Six neutrons in the 0i13/2 shell with an attraction in J = 4 pairs alone: bounds on the lowest I = 0 level

Six neutrons occupy one j = 13/2 orbit, a finite basis of 14 states. In MeV,
H = −n₄,
where n_J counts the pairs of angular momentum J = 0, 2, …, 12. The lowest level thus has as many J = 4 pairs as its quantum numbers permit. Bound E, the lowest of the four levels with total spin I = 0.

Bounds are rounded outwards (lower ones down, upper ones up), and the certificate's collected terms down. Gaps and percentages come from the printed numbers.

⟨H⟩ depends only on the mean n_J ≥ 0, so minimizing it under any conditions that every state obeys bounds E from below. There are 6·5/2 = 15 pairs, so E ≥ 15·(−1) = −15. Written as a sum over pairs, I² fixes X = 6 n₂ + 20 n₄ + 42 n₆ + 72 n₈ + 110 n₁₀ + 156 n₁₂ at I(I + 1) + 6·4·j(j + 1) = 1170. These sum rules give −8.61, at n₄ = 585/68 and n₁₂ = 435/68.

The square of the rank-k multipole operator (k = 2, …, 13) can't be negative. Recoupled into pairs, it is G_k = 6 + 2 Σ R_k(J) n_J ≥ 0, with R_k(J) = −14{13/2 13/2 J; 13/2 13/2 k} (a 6j symbol). With v particles unpaired (the seniority), the quasi-spin Casimir gives n₀ = (6 − v)(10 − v)/28. The levels divide into 1 with v = 0, 1 with v = 4 and 2 with v = 6, so n₀ ≤ 15/7.

Of these 13 inequalities the minimum violates four. Each step imposes the violated one that raises the bound most. Bounds come from the unrounded minima.
1. G₆ = 6 + (41990 n₀ − 969 n₂ − 15865 n₄ + 13521 n₆ − 3489 n₈ − 2425 n₁₀ − 10153 n₁₂)/20995 is −3.59 there. Imposing G₆ ≥ 0 gives E ≥ −7.13, at n₀ = 9/7, n₄ ≈ 7.13 and n₁₂ ≈ 6.59. In its place, G₄ (which was −5.1) would give −7.40, G₁₂ (which was −2.4) would give −7.74 and G₉ (which was −0.80) would give −8.13.
2. G₉ = 6 − (193154 n₀ − 96577 n₂ + 74727 n₄ − 68471 n₆ + 59179 n₈ + 38051 n₁₀ + 2171 n₁₂)/96577 is −2.2 there. Imposing G₉ ≥ 0 gives E ≥ −6.80, at n₀ ≈ 0.716, n₄ ≈ 6.80, n₆ ≈ 1.17 and n₁₂ ≈ 6.31. In its place, G₄ (which was −1.9) would give −6.86 and G₃ (which was −1.9) would give −6.87.
3. G₄ = 6 + (7956 n₀ + 3519 n₂ − 2263 n₄ − 3006 n₆ + 1494 n₈ + 2349 n₁₀ − 3861 n₁₂)/3978 is −3.4 there. Imposing G₄ ≥ 0 gives E ≥ −6.35, at n₀ ≈ 0.235, n₄ ≈ 6.34, n₆ ≈ 1.06, n₁₀ ≈ 3.26 and n₁₂ ≈ 4.10.
4. G₁₂ = 6 + (32300 n₀ + 1615 n₂ − 15675 n₄ − 7810 n₆ − 1310 n₈ − 75 n₁₀ − n₁₂)/16150 is −0.21 there. Imposing G₁₂ ≥ 0 gives E ≥ −6.33, at n₀ ≈ 0.299, n₂ ≈ 0.107, n₄ ≈ 6.32, n₆ ≈ 0.948, n₁₀ ≈ 3.03 and n₁₂ ≈ 4.29.
Now all 13 hold. For a certificate, subtract the conditions with rounded multipliers, collect terms, and give all 15 pairs the lowest coefficient:
H ≥ H − 0.3002 G₆ − 0.3074 G₉ − 0.1448 G₄ − 0.09235 G₁₂ − 0.004823 (X − 1170)
≥ 0.5744 − 0.4599 n₀ − 0.4599 n₂ − 0.4598 n₄ − 0.4598 n₆ − 0.1559 n₈ − 0.4599 n₁₀ − 0.4598 n₁₂
≥ 0.5744 − 15·0.4599 ≥ −6.33.
Leaving out one group at a time, the linear program falls to −8.13 without the even-rank G_k and to −6.86 without the odd-rank G_k, and can spare seniority.

Trial states in this sector bound E from above. The one of seniority 0, with n_J ≈ 2.14, 0.71, 1.29, 1.86, 2.43, 3.00, 3.57, gives E ≤ −1.28. One of greatest G₂, with n_J ≈ 1.58, 0.47, 2.86, 2.13, 1.66, 1.78, 4.52, gives E ≤ −2.85. The best I = 0 vector in 151 determinants (30 ms), with n_J ≈ 0.67, 0.65, 3.53, 1.88, 2.24, 1.87, 4.16, gives E ≤ −3.52. The best vector's excess of 2.81 MeV over −6.33 comes from the certificate's terms (multiplier times value in the unrounded state), led by 0.3002·3.26 for G₆ (35%), 0.304·2.24 for n₈ (24%), 0.3074·1.71 for G₉ (19%), 0.1448·2.40 for G₄ (12%) and 0.09235·2.89 for G₁₂ (9%). The other 1% is rounding.

For O of the form a†a†a† (T1) or a†a†a (T2), the three-body terms of O†O + OO† ≥ 0 cancel, which leaves 34 matrix conditions on the n_J, of size ≤ 7. Step 4 violates 24, above all T2 at rank 17/2. That one implies 147 n₀ + 124 n₂ − 74 n₄ + 70 n₆ + 14 n₈ + 33 n₁₀ − 12 n₁₂ ≥ 0, where step 4 has −296, and this cut alone gives −4.90. With all 34, a minimum (uncertified) has n_J ≈ 0.20, 0.62, 4.34, 1.71, 0.85, 4.11, 3.17.
conditions | E ≥ | gap | time
sum rules | −8.61 | 250% | <1 ms
linear program | −6.33 | 138% | 2 ms
+ T1 | −5.51 | 98% | 20 ms
+ T2 | −4.35 | 41% | 70 ms
Gaps to the upper bound are shares of the 2.04 MeV of binding below −1.48, the mean energy of all states. So −4.35 ≤ E ≤ −3.52 MeV, with the lower bound from the T2 row, whose own certificate isn't printed.

Adding ⟨H⟩ ≤ −3.52 and extremizing each n_J encloses its mean in the true lowest state.
J | linear program | + T1, T2
0 | 0.00 to 2.06 | 0.00 to 1.31
2 | 0.00 to 2.93 | 0.05 to 1.82
4 | 3.52 to 6.33 | 3.52 to 4.35
6 | 0.00 to 4.47 | 0.94 to 2.99
8 | 0.00 to 6.65 | 0.56 to 3.69
10 | 0.00 to 9.80 | 1.05 to 6.64
12 | 0.00 to 6.09 | 1.35 to 4.71
An average state has n₄ = 135/91, so the lowest one has at least 2.3 times as many J = 4 pairs.